Random springs in a harmonic anisotropic triangular lattice: the zero-point energy

Atoms of mass 1 on the infinite anisotropic triangular lattice (parallel chains, joined by zigzag bonds) have one displacement x each. A site has 2 chain bonds and 4 zigzag bonds. A bond costs ½K(x_i − x_j)², with K = 2 (chain) and 1 (zigzag), and each site has a tether 2x². Independently, with probability 3/4, each bond has its stiffness multiplied by 1/4.
Bound the quantum ground-state energy per atom, e, with ħ = 1.

Bounds and ranges, including those in percent, are rounded outwards (lower ends down, upper ends up). Gaps and other percentages come from the printed bounds.

Let ξ = 1 or 1/4 be the factor on a bond's stiffness, so that ξ_k = ⟨ξᵏ⟩ = 7/16, 19/64, 67/256, 259/1024. With D the force-constant matrix in mass-weighted coordinates, e = ½ tr √D per atom. This is 1.710905 to 1.710906 if every ξ = 1, and 1.221367 to 1.221368 if every ξ = 1/4. It is jointly concave in the ξ's and, as a trace norm, jointly convex in their square roots. By Jensen's inequality, the uniform crystal with ξ = 7/16 gives e ≤ 1.3617, and that with ξ = 25/64 = ⟨√ξ⟩² gives e ≥ 1.3280. Raising one ξ lowers D^(−1/2), and with it the slope of e in any other, so e is also concave in the probability. Two pure domains thus give e ≥ 1/4 × 1.710905 + 3/4 × 1.221367 ≥ 1.3437.

At most μ₀ = 1 mode per atom can have ω > 0. The moments μ_k = tr Dᵏ per atom are sums over closed walks on the springs. Staying on one has the weight K(1/m_i + 1/m_j), and stepping to another at the same atom ±K/m (a tether is a spring with one end fixed). Using one bond j times brings a factor ξ_j:
μ₁ = 4 + 8ξ₁ = 15/2
μ₂ = 16 + 64ξ₁ + 24ξ₂ + 52ξ₁² = 3909/64
μ₃ = 64 + 384ξ₁ + 288ξ₂ + 624ξ₁² + 80ξ₃ + 456ξ₁ξ₂ + 240ξ₁³ = 137523/256
μ₄ = 256 + 2048ξ₁ + 2304ξ₂ + 4992ξ₁² + 1280ξ₃ + 7296ξ₁ξ₂ + 3840ξ₁³ + 288ξ₄ + 1984ξ₁ξ₃ + 972ξ₂² + 4472ξ₁²ξ₂ + 544ξ₁⁴ = 2588373/512

Now 2e sums ω over the modes, and μ_k sums ω²ᵏ. By Hölder's inequality, e ≤ ½√(μ₀μ₁) ≤ 1.3694 and e ≥ ½√(μ₁³/μ₂) ≥ 1.3140. Polynomials that are nonnegative for ω ≥ 0 and have no odd power beyond ω, summed over the modes, do better:
(ω − 3)⁴(ω² + 12ω + 45) = ω⁶ − 45ω⁴ + 1215ω² − 3888ω + 3645 ≥ 0, so 7776e ≤ 3645μ₀ + 1215μ₁ − 45μ₂ + μ₃, or e ≤ 1.3563.
ω(ω − 3)⁴(ω³ + 12ω² + 52.2ω + 86.4) = ω⁸ − 37.8ω⁶ + 567ω⁴ − 5103ω² + 6998.4ω ≥ 0, so 13996.8e ≥ 5103μ₁ − 567μ₂ + 37.8μ₃ − μ₄, or e ≥ 1.3497.

Such polynomials with n double roots need the moments up to μ_2n, and the best roots are Gauss nodes. The moments are exact, from an expansion in the fluctuations of ξ with the listed number of terms.
n | μ_2n/μ_(2n−1) | terms | e ≥ | e ≤ | gap/upper bound | seconds from n − 1 to n
2 | 9.41 | 224 | 1.35253 | 1.35552 | 0.22% | 0.004
3 | 10.4 | 2392 | 1.354879 | 1.355123 | 0.018% | 0.008
4 | 11.1 | 24469 | 1.355082 | 1.355102 | 0.0015% | 0.06
5 | 11.6 | 242031 | 1.355098 | 1.355101 | 0.00022% | 0.9
In all, 1.355098 ≤ e ≤ 1.355101.

The random mixture lies 0.844% to 0.845% above two pure domains. At other probabilities, with n = 5:
probability | μ₁ | μ₂ | e ≥ | e ≤ | excess over domains
0.1 | 11.4 | 141.4425 | 1.666898 | 1.666903 | 0.297% to 0.298%
0.25 | 10.5 | 120.70 | 1.599065 | 1.599070 | 0.663% to 0.665%
0.5 | 9 | 89.0625 | 1.480727 | 1.480732 | 0.995% to 0.996%
0.9 | 6.6 | 46.0425 | 1.275883 | 1.275884 | 0.437% to 0.438%